A donor in an oblate valley and a magnetic field

The masses along x, y and z are 1, 1 and 0.5. In effective atomic units H = ½(p_x + A_x)² + ½(p_y + A_y)² + p_z² − 1/r, with A = 1.5(−y, x, 0) for a field B = 3. Enclose E, the lowest level with L_z = m = −2 and odd parity under z → −z, in the 3D continuum.

Bounds are rounded outwards (lower ones down, upper ones up). Gaps and percentages come from the printed numbers.

Without the attraction the spectrum starts at E₀ = 1.5, the lowest Landau level.

Lowering every inverse mass to 1 and dropping the harmonic term leaves a Coulomb level with n = 4, so E ≥ −1/(2·1·4²) − 3 ≥ −3.0313. The kinetic energy contains ½(p_x² + p_y² + p_z²) and ½p_z². Each can take part of the charge, as a Coulomb problem in 3 and 1 dimensions with n ≥ 4 and 1. Shares in the ratio 16 : 1 give E ≥ −1/34 − 3 ≥ −3.0295. From above, the trial function r³ e^(−λr) with nℓ = 4f has ⟨H⟩ = (2/3)λ² − 0.25λ − 3 + 16.875/λ², and λ = 2.3 gives E ≤ 3.1417.

To prove E ≥ ε, show that H − ε has no negative eigenvalue. For a share t of the kinetic energy, write H − ε = [t(p² + λ²)/2 − 1/r] + W. The bracket is diagonal in the Sturmians, which are Coulomb functions with the common exponent λ and ⟨1/r⟩ = 1. Its entries are tλn − 1, with n = radial nodes + ℓ + 1, so only the first few are negative. W is a sum of squares ‖Xψ‖². Projecting each Xψ on a few Sturmians can only lower it, and leaves a finite matrix (Bazley–Fox).

Take t = 1, λ = 0.13 and ε = −3.0085, so that W = 1.125(x² + y²) + 0.5p_z² + 0.00005. Drop the last term, which is positive. Let c₁ to c₈ be ψ's coefficients on (nℓ) = 4f, 5f, 6f, 6h, 7f, 7h, 8f, 8h. The bracket is nonnegative on all others, and on these it gives
  −0.48c₁² − 0.35c₂² − 0.22c₃² − 0.22c₄² − 0.09c₅² − 0.09c₆² + 0.04c₇² + 0.04c₈².
Projected on n ≤ 6, the term in x² + y² adds
  30723.7(c₁ − (3√2/4)c₂ + (1/2)c₃ − (√5/5)c₄ − (√30/60)c₅ + (√15/30)c₆)²
  + 42245.1(c₂ − √2 c₃ + (4√10/55)c₄ + (√15/5)c₅ − (√30/11)c₆ − 0.155700c₇ + 0.169264c₈)²
  + 21945.5(c₃ − 1.35105c₅ + (2√330/75)c₇)²
  + 25137.6(c₄ − (41√3/90)c₆ + (√78/45)c₈)²
  + 6759.22(c₅ − (2√11/11)c₇)²
  + 17307.7(c₆ − (√26/13)c₈)².
The term in p_z² adds
  0.0857662(c₁ + 0.320147c₂ − (12/127)c₃ − (42√5/127)c₄ − (√30/127)c₅ − (7√15/127)c₆)²
  + 0.0882874(c₂ + (11√2/69)c₃ + 0.0183320c₄ − (4√15/115)c₅ − 0.666793c₆)²
  + 0.0518116(c₃ + (2√5/55)c₄ + (√30/10)c₅ + (4√15/55)c₆)²
  + 0.0354545(c₄ + (√3/6)c₆)²
  + 0.0325000(c₅)²
  + 0.0325000(c₆)².
The sum has the diagonal 30723, 76809, 114116, 33517, 72420, 43944, 8632, 4841. Eliminating c₈ down to c₁ gives the pivots 4841, 8376, 2049, 6860, 3.06, 3550, 1611, 3.27. With no negative pivots, E ≥ −3.0085.

Now every square is projected on n ≤ N + 1 and ℓ ≤ max ℓ + 1. The upper bound is Rayleigh–Ritz's on n ≤ N, with its own λ, and both are checked in interval arithmetic.
N | max ℓ | functions | λ | t | lower | upper | gap/binding | seconds, given λ
4 | 3 | 1 | 2.9 | 0.049 | 1.07 | 3.2 | 13 | 0.08
5 | 4 | 2 | 3 | 0.042 | 1.12 | 3.0 | 12 | 0.1
6 | 5 | 4 | 2.8 | 0.039 | 1.17 | 2.13 | 6.0 | 0.06
8 | 7 | 9 | 2.5 | 0.035 | 1.23 | 1.77 | 3.4 | 0.09
10 | 9 | 16 | 2.5 | 0.029 | 1.278 | 1.61 | 2.1 | 0.08
13 | 12 | 30 | 2.5 | 0.025 | 1.309 | 1.51 | 1.3 | 0.07
17 | 16 | 56 | 2.5 | 0.023 | 1.323 | 1.416 | 0.58 | 0.09
23 | 20 | 108 | 3 | 0.018 | 1.3308 | 1.378 | 0.30 | 0.1
31 | 24 | 198 | 3 | 0.018 | 1.3348 | 1.359 | 0.15 | 0.2
43 | 30 | 378 | 4 | 0.013 | 1.3372 | 1.3463 | 0.057 | 0.3
58 | 38 | 684 | 5 | 0.0095 | 1.3380 | 1.3407 | 0.017 | 2
The binding energy obeys 0.1593 ≤ E₀ − E ≤ 0.1620, and relative gaps use its lower end. The earlier lower bounds fall short of the best upper one by 2740% (heaviest mass), 2740% (split charge) and 2730% (the worked projection).

At N = 31 and ε = 1.3348, W = 0.491|p_x − ip_y − 1.5i(x − iy)|² + 0.02025(x² + y²) + 0.991p_z² + 0.0032. Without the term in |p_x − ip_y − 1.5i(x − iy)|², the bound is 1.323; without x² + y², the bound is 1.294; without p_z², the bound is 0.82.

Keeping only the lowest angular momenta, at N = 31 and the same λ, with t searched afresh:
max ℓ | its weight in ψ at N = 58 (uncertified) | lower | upper
3 | 0.1716 | 1.12 | 2.9
5 | 0.2100 | 1.19 | 2.05
7 | 0.1853 | 1.247 | 1.75
9 | 0.1426 | 1.283 | 1.59
11 | 0.1019 | 1.310 | 1.51

The best Ritz function's moments (uncertified), with the first trial's in brackets, are ⟨1/r⟩ ≈ 0.274 (0.575), ⟨x² + y²⟩ ≈ 1.99 (2.84), ⟨z²⟩ ≈ 21.5 (1.42), ⟨p_x² + p_y²⟩ ≈ 4.53 (3.53) and ⟨p_z²⟩ ≈ 0.113 (1.76).

Other levels, bounded the same way:
sector | level | lower | upper | level − E ≥ | ≤
m = 0, even in z | 1 | 0.53551 | 0.53560 | −0.80519 | −0.80240
m = 0, odd in z | 1 | 1.3040 | 1.3052 | −0.0367 | −0.0328
m = −1, even in z | 1 | 0.88922 | 0.88923 | −0.45148 | −0.44877

Varying B:
B | E₀ | binding at least | at most
0.9 | 0.45 | 0.12581 | 0.12611
2.1 | 1.05 | 0.1478 | 0.1517
3 | 1.5 | 0.1593 | 0.1620